Sums of squares for a spin-½ chain with YXY, XZ and Z terms

Each site n ∈ ℤ has a spin ½, with Pauli matrices Xₙ, Yₙ, Zₙ, and

H = Σₙ [YₙXₙ₊₁Yₙ₊₂ + XₙZₙ₊₁ − 0.25 Zₙ].

Bound the ground-state energy per site, e, by writing H as a constant plus squares.

Bounds are rounded outwards (lower ones down, upper ones up), but values after ≈ are rounded to the nearest. Gaps come from the printed numbers.

Term by term, e ≥ −2.25. Anticommuting terms do better: (Y₁X₂Y₃ + X₂Z₃ − 0.25Z₂)² = 2.0625, so e ≥ −√2.0625 ≥ −1.437.

A square A†A has a nonnegative mean, and a Pauli string's lies in [−1, 1]. Write ≃ for equality once summed over translates.
A = 12 + X₃ − 3Z₃ + 4X₂Z₃ + 5X₃Z₄ + 9Y₁X₂Y₃ has A†A = 276 − 24X₂ + 24X₃ − 72Z₃ + 10Z₄ + 96X₂Z₃ + 120X₃Z₄ + 216Y₁X₂Y₃ ≃ 276 − 62Z₁ + 216X₁Z₂ + 216Y₁X₂Y₃.
The summand of H is then ≃ (1/216) A†A − 23/18 + (1/27) Z₁, so e ≥ −23/18 − 1/27 = −71/54 ≈ −1.3148.

A better choice:
B = 9 + X₃ − 2Z₃ + 3X₂Z₃ + 4X₃Z₄ + 7Y₁X₂Y₃ has B†B = 160 − 12X₂ + 18X₃ − 36Z₃ + 8Z₄ + 54X₂Z₃ + 72X₃Z₄ + 126Y₁X₂Y₃ ≃ 160 + 6X₁ − 28Z₁ + 126X₁Z₂ + 126Y₁X₂Y₃.
C = 5 − Z₃ + 2X₂Z₃ + 2X₃Z₄ + 4Y₁X₂Y₃ has C†C = 50 − 4X₂ − 10Z₃ + 20X₂Z₃ + 20X₃Z₄ + 40Y₁X₂Y₃ ≃ 50 − 4X₁ − 10Z₁ + 40X₁Z₂ + 40Y₁X₂Y₃.
The summand of H is then ≃ (1/186) B†B + (1/124) C†C − 235/186 − (7/372) Z₁, so e ≥ −235/186 − 7/372 = −159/124 ≈ −1.2823.

Matrix-product states of bond dimension χ give e ≤ −0.894 (χ = 2), −1.059 (χ = 4), −1.172 (χ = 8), −1.174 (χ = 16) and −1.175 (χ = 32). From its unrounded means, the best has ⟨B†B⟩ = 11.9 and ⟨C†C⟩ = 3.2. With their weights these contribute 0.064 + 0.026 = 0.090 to its excess of about 0.107 over −159/124, and the leftover strings the rest. The best product state found has −0.716, which puts the correlation energy at about 0.459. Gaps to −1.175 below are fractions of that.

A semidefinite program finds the best squares built from all strings, of limited length, in a window of sites, with leftover terms of H bounded by their size:

most factors | most sites spanned | window | strings | e ≥ | gap | time
1 | 1 | 4 | 13 | −2.024 | 185% | 0.02 s
1 | 1 | 12 | 37 | −2.024 | 185% | 0.02 s
2 | 2 | 4 | 40 | −1.257 | 18% | 0.02 s
2 | 2 | 10 | 112 | −1.252 | 17% | 0.3 s
2 | 3 | 6 | 100 | −1.229 | 12% | 0.2 s
3 | 3 | 4 | 112 | −1.243 | 15% | 0.1 s
3 | 3 | 6 | 208 | −1.196 | 4.6% | 3 s
2 | 3 | 10 | 184 | −1.225 | 11% | 3 s

So −1.196 ≤ e ≤ −1.175. The lower bound comes from the row (3, 3, 6), by a separate certificate that is not printed. The row (2, 3, 6) falls from −1.229 to −1.241 when the squares may not use YₙZₙ₊₂ anywhere, −1.239 without ZₙYₙ₊₁, −1.237 without XₙZₙ₊₂, −1.236 without XₙXₙ₊₁, −1.235 without YₙYₙ₊₁, −1.235 without YₙXₙ₊₁, −1.232 without Yₙ and −1.230 without YₙZₙ₊₁. Other strings, which it uses no more than these, were not tested.

uncertified mean | best row's optimum | trial state
YₙXₙ₊₁Yₙ₊₂ | −0.799 | −0.829
XₙZₙ₊₁ | −0.366 | −0.319
Zₙ | 0.120 | 0.106
Xₙ | −0.072 | −0.062